A two-dimensional donor in a disc with a magnetic field and a Robin wall: Temple and Lehmann bounds

In effective atomic units, H = ½(−i∇ + A)² − 1/r acts in the 2D continuum region r < 2, with ∂ψ/∂r = ½ψ at r = 2. The vector potential A_φ = 0.25r describes a uniform field B = 0.5. States go as e^(imφ). Enclose E, the lowest level with m = 0. Levels are counted within that sector.

Bounds, including intermediate ones, are rounded outwards (lower ones down, upper ones up). Gaps and percentages come from the printed numbers.

If E < ρ ≤ E₂, the second level, then (H − E)(H − ρ) ≥ 0. That gives Temple's E ≥ ⟨H⟩ − variance/(ρ − ⟨H⟩) whenever ⟨H⟩ < ρ. Here ½(m/r + A_φ)² = 0.03125r². A polynomial with one node whose local energy Hψ/ψ is proved to exceed −0.48 shows that E₂ does too. Rounding down, take ρ = −0.5.

Put r = 2x and write the radial function as f(x). On 0 < x < 1,
  Hf = [−x f″ − f′ − (4 − x³)f]/(8x).
The measure is x dx, and f needs f′(1) = f(1). In two dimensions ⟨H²⟩ diverges without the cusp f′(0) = −4f(0), so that is imposed too. The first four basis functions are
  f₁ = 1 − 4x + x²,  Hf₁ = 3/2 − ½x + (1/8)x² − ½x³ + (1/8)x⁴
  f₂ = 2x² − x³,  Hf₂ = −1 + (1/8)x + ½x² + (1/4)x⁴ − (1/8)x⁵
  f₃ = 3x³ − 2x⁴,  Hf₃ = −(27/8)x + (5/2)x² + x³ + (3/8)x⁵ − (1/4)x⁶
  f₄ = 4x⁴ − 3x⁵,  Hf₄ = −8x² + (59/8)x³ + (3/2)x⁴ + ½x⁶ − (3/8)x⁷
i, j | ⟨fᵢ, fⱼ⟩ | ⟨fᵢ, Hfⱼ⟩ | ⟨Hfᵢ, Hfⱼ⟩
1, 1 | 9/10 | −3781/6720 | 47723/80640
1, 2 | −31/70 | 593/2016 | −2971/8448
2, 2 | 37/168 | −787/5040 | 37943/177408
1, 3 | −173/420 | 515/2016 | −1859/5760
2, 3 | 103/504 | −61/462 | 51563/256256
3, 3 | 23/120 | −368/3465 | 39233/183040
1, 4 | −8/21 | 3097/13860 | −437779/1441440
2, 4 | 17/90 | −1189/10560 | 23383/120120
3, 4 | 59/330 | −244649/2882880 | 6803/29120
4, 4 | 37/220 | −21943/360360 | 1469703/5125120

Alone, f₁ has ⟨H⟩ = −3781/6048 ≈ −0.625 and variance 0.2667. Subtracting 0.2667/0.125 ≈ 2.13 gives E ≥ −2.76.
The 2×2 secular equation 106272ε² + 199269ε + 67858 = 0 has roots −1.4279 and −0.44718 (rounded up), so E ≤ −1.4279. Lehmann's vector, which maximizes the Temple bound, is near
  f = f₁ + f₂ = 1 − 4x + 3x² − x³,
  Hf = 1/2 − (3/8)x + (5/8)x² − ½x³ + (3/8)x⁴ − (1/8)x⁵,
with ⟨H⟩ = −877/1576 ≈ −0.5565 and variance 0.1266. Subtracting 0.1266/0.0565 ≈ 2.24 gives E ≥ −2.80.
The 3×3 secular equation ε³ − 1.21209ε² − 8.28774ε − 3.55054 ≈ 0 has roots −2.0202, −0.47415 and 3.7066 (rounded up), so E ≤ −2.0202. Lehmann's vector is near
  f = 5f₁ + 16f₂ − 5f₃ = 5 − 20x + 37x² − 31x³ + 10x⁴,
  Hf = −17/2 + (131/8)x − (31/8)x² − (15/2)x³ + (37/8)x⁴ − (31/8)x⁵ + (5/4)x⁶,
with ⟨H⟩ ≈ −1.797 and variance 0.3928. Subtracting 0.3928/1.297 ≈ 0.303 gives E ≥ −2.100.
The 4×4 secular equation ε⁴ − 11.9059ε³ + 3.57438ε² + 83.0493ε + 37.2664 ≈ 0 has roots −2.0301, −0.47431, 3.5702 and 10.841 (rounded up), so E ≤ −2.0301. Lehmann's vector is near
  f = 15f₁ + 50f₂ − 25f₃ + 6f₄ = 15 − 60x + 115x² − 125x³ + 74x⁴ − 18x⁵,
  Hf = −55/2 + (665/8)x − (669/8)x² + (47/4)x³ + (187/8)x⁴ − (125/8)x⁵ + (37/4)x⁶ − (9/4)x⁷,
with ⟨H⟩ ≈ −2.02937 and variance 0.007594. Subtracting 0.007594/1.529 ≈ 0.00497 gives E ≥ −2.03434.

More polynomials close the gap, which is given relative to Δ = E₂ − E ≈ 1.56:
functions | Ritz upper | Temple with Ritz's vector | Lehmann lower | gap/Δ | seconds
1 | −0.6 | −2.8 | −2.8 | 1.4 | 0.002
2 | −1.4 | −4.7 | −2.8 | 0.90 | 0.002
3 | −2.020 | −2.106 | −2.100 | 0.051 | 0.004
4 | −2.0301 | −2.0344 | −2.0343 | 0.0027 | 0.005
6 | −2.0303984 | −2.0304029 | −2.0304025 | 2.6e-6 | 0.008
8 | −2.0303985954 | −2.0303985972 | −2.0303985969 | 9.6e-10 | 0.01

At ρ = −0.5, raising the lower bound from −2.0343 to −2.0303985969 closes 93% of the 4-function gap.

Local-energy bounds on the lowest level at five values of m:
m | lower | upper
1 | −0.3567 | −0.3566
0 | −2.0304 | −2.0303
−1 | −0.8567 | −0.8566
−2 | −0.3793 | −0.3792
−3 | 0.3694 | 0.3695
So E lies below every level of m = 1, −1, −2 and −3.